Shooting with a truncated series for a quadratic-plus-quartic potential in four dimensions

(a) A particle in four dimensions has H = −∇² + V with V = r⁴/10 + 4r² (ħ²/2m = 1). E₀ is its lowest energy. Enclose E₀ with a few terms of a Taylor series.
(b) As in (a), with V = r⁴ + 4r².

(a) The ground state has no node, so work among radial states. Here ∇²ψ = ψ″ + 3ψ′/r, with weight r³.

Solve (H − E)Pφ = 0 by a series P = Σcₙrⁿ with c₀ = 1, and cut it off, leaving (H − E)Pφ = Rφ. If P > 0 and R ≥ 0, Barta's inequality gives E₀ ≥ E. If R ≤ 0 up to a first zero of P, then Pφ cut off there is a trial state, and E₀ ≤ E.

With E = 8 and φ = e^(−r²), n(n + 2)cₙ = (4n − 8)cₙ₋₂ + (1/10)cₙ₋₆. So c₂ = 0/8 = 0 and c₄ = 0/24 = 0. Stopping there,
  P = 1 > 0
  R = r⁴/10 ≥ 0
so E₀ ≥ 8.

With E = 41/5 and φ = e^(−r²), n(n + 2)cₙ = (4n − 41/5)cₙ₋₂ + (1/10)cₙ₋₆. So c₂ = (−1/5)/8 = −1/40 and c₄ = (−39/200)/24 = −13/1600. Stopping there,
  P(4) = 1 − 2/5 − 52/25 < 0
  −R = 13r⁸/16000 + r⁶/400 + 227r⁴/8000 ≥ 0 up to r = 4
so E₀ ≤ 41/5 = 8.2.

So 8.000 ≤ E₀ ≤ 8.200, a gap of 2.5% of the zero-point energy. Numerically (uncertified) E₀ ≈ 8.1444. On the same scale the lower bound misses it by 1.8%, and the upper by 0.68%.

(b) With E = 9 and φ = e^(−r²), n(n + 2)cₙ = (4n − 9)cₙ₋₂ + cₙ₋₆. So c₂ = (−1)/8 = −1/8, c₄ = (−7/8)/24 = −7/192 and c₆ = (−35/64 + 1)/48 = 29/3072. Stopping there,
  P = 29r⁶/3072 − 7r⁴/192 − r²/8 + 1 = (r² − 5)²(29r²/3072 + 1/25) + 689r⁴/38400 + 599r²/15360 > 0
  R = 29r¹⁰/3072 − 7r⁸/192 + 283r⁶/3072 = (29/3072)r⁶(r² − 56/29)² + 5071r⁶/89088 ≥ 0
so E₀ ≥ 9.

With E = 93/10 and φ = e^(−5r²/4), n(n + 2)cₙ = (5n − 93/10)cₙ₋₂ − (9/4)cₙ₋₄ + cₙ₋₆. So c₂ = (7/10)/8 = 7/80 and c₄ = (749/800 − 9/4)/24 = −1051/19200. Stopping there,
  P(3) = 1 + 63/80 − 28377/6400 < 0
  −R = 1051r⁸/19200 − 5393r⁶/25600 + 21119r⁴/64000 = (1051/19200)r⁴(r² − 2)² + 637r⁶/76800 + 21317r⁴/192000 ≥ 0 up to r = 3
so E₀ ≤ 93/10 = 9.3.

So 9.00 ≤ E₀ ≤ 9.30, a gap of 3.3% of the zero-point energy. Numerically (uncertified) E₀ ≈ 9.147. On the same scale the lower bound misses it by 1.6%, and the upper by 1.7%.